Glauber dynamics of a lattice gas on the kagome lattice

Every site of the kagome lattice (each site has 4 neighbours) has a particle (●) or none (○). A configuration's weight has a factor 1/3 per bond with both ends occupied and 1/3 per particle. At rate 1 each site is redrawn given the rest. Bound the generator's least nonzero decay rate Δ, for all large periodic systems whose sides are multiples of 6 cells.

All bounds and ranges are rounded outwards (lower limits down, upper ones up). The percentage width comes from the printed bounds.

Dobrushin's bound. A one-site difference between two coupled copies heals at rate 1. It spreads to a neighbour no faster than its influence, the total variation by which it changes that neighbour's law. So Δ ≥ 1 − Σ influence. Throughout, outside neighbours are treated as independent, even if shared or adjacent, which only adds cases. A site's law, as one neighbour (the partner) changes, with one row for each value of its odds:
other neighbours | odds ●:○ without the partner | P(●) if the partner is ●, ○ | influence
●●● | 1:81 | 1/244, 1/82 | 81/10004
●●○ | 1:27 | 1/82, 1/28 | 27/1148
●○○ | 1:9 | 1/28, 1/10 | 9/140
○○○ | 1:3 | 1/10, 1/4 | 3/20
Here 1 − (4·0.15) gives Δ ≥ 2/5.

Pairs. Minus the generator is a sum H of projectors hₓ = 1 − (conditional average over site x), which commute unless adjacent, so H² ≥ H + Σ{h,h′} over bonds. Also {h,h′} ≥ −c(h + h′), with c the two sites' maximal correlation given the rest. The largest distinct values:
their odds without each other | joint weights | c²
1:3, 1:3 | [[1,9], [9,27]] | 54²/(10·36·10·36) = 9/400
So the largest c equals the largest influence, and this gains nothing on Dobrushin.

The coefficient of h may depend on the other sites, which h leaves alone. An exact check shows {h,h′} + ah + a′h′ ≥ 0 with these a, listed by the site's odds without its partner, for partner ●, ○:
1:81 → 0.13, 0.01; 1:27 → 0.17, 0.03; 1:9 → 0.24, 0.06; 1:3 → 0.34, 0.13
Over its bonds, a site's a add up to 4·0.13 = 0.52 amid ●●●●; 0.01 + 3·0.17 = 0.52 amid ●●●○; 2·0.03 + 2·0.24 = 0.54 amid ●●○○; 3·0.06 + 0.34 = 0.52 amid ●○○○; 4·0.13 = 0.52 amid ○○○○. The largest possible sum is 0.54, so Δ ≥ 0.46.

Clusters. A semidefinite program shares the products in H² among the bonds and the connected sets of k sites, so that each set's Σb{h,h′} + Σah is ≥ 0 for every boundary. Then Δ ≥ 1 − Σa, summed over the sets that contain a site.
k | shapes | boundary cases | Δ ≥ (each a constant) | Δ ≥ (each a depends on the neighbours) | unknowns in the latter | seconds
2 | 1 | 10 | 0.399 | 0.496 | 8 | 0.02
3 | 2 | 50 | 0.701 | 0.722 | 37 | 0.1
4 | 2 | 136 | 0.706 | 0.725 | 68 | 1
5 | 4 | 517 | 0.720 | 0.738 | 154 | 31
Without the positive products of non-neighbours, k = 5 gives 0.725.

Upper bound. Δ ≤ ⟨H²⟩/⟨H⟩ for any test function. Take Σεₓuₓ, with u = 1, 0 on ●, ○ and ε having phases in multiples of π/3 whose differences have mean cosine −1/2 (averaging over the pattern's symmetric images gives every such bond that mean). With dₓ = hₓuₓ, the ratio is 1 + 2Σ_bonds Re(ε*ε′)⟨dd′⟩/Σ_sites |ε|²⟨d²⟩. Each average lies between its extremes over all boundary conditions of a surrounding patch:
patch | ⟨d²⟩ | ⟨dd′⟩ | Δ ≤
7 sites (0.01 s) | 0.118 to 0.164 | 0.0131 to 0.0229 | 0.841
10 sites (0.01 s) | 0.119 to 0.15 | 0.0132 to 0.0202 | 0.824
14 sites (0.03 s) | 0.121 to 0.132 | 0.0134 to 0.0174 | 0.797
20 sites (0.4 s) | 0.125 to 0.132 | 0.0139 to 0.0153 | 0.790
Per cell, the last is 1 + (−6·0.0139)/(3·0.132). So 0.738 ≤ Δ ≤ 0.790, a width of 6.6% of the upper bound.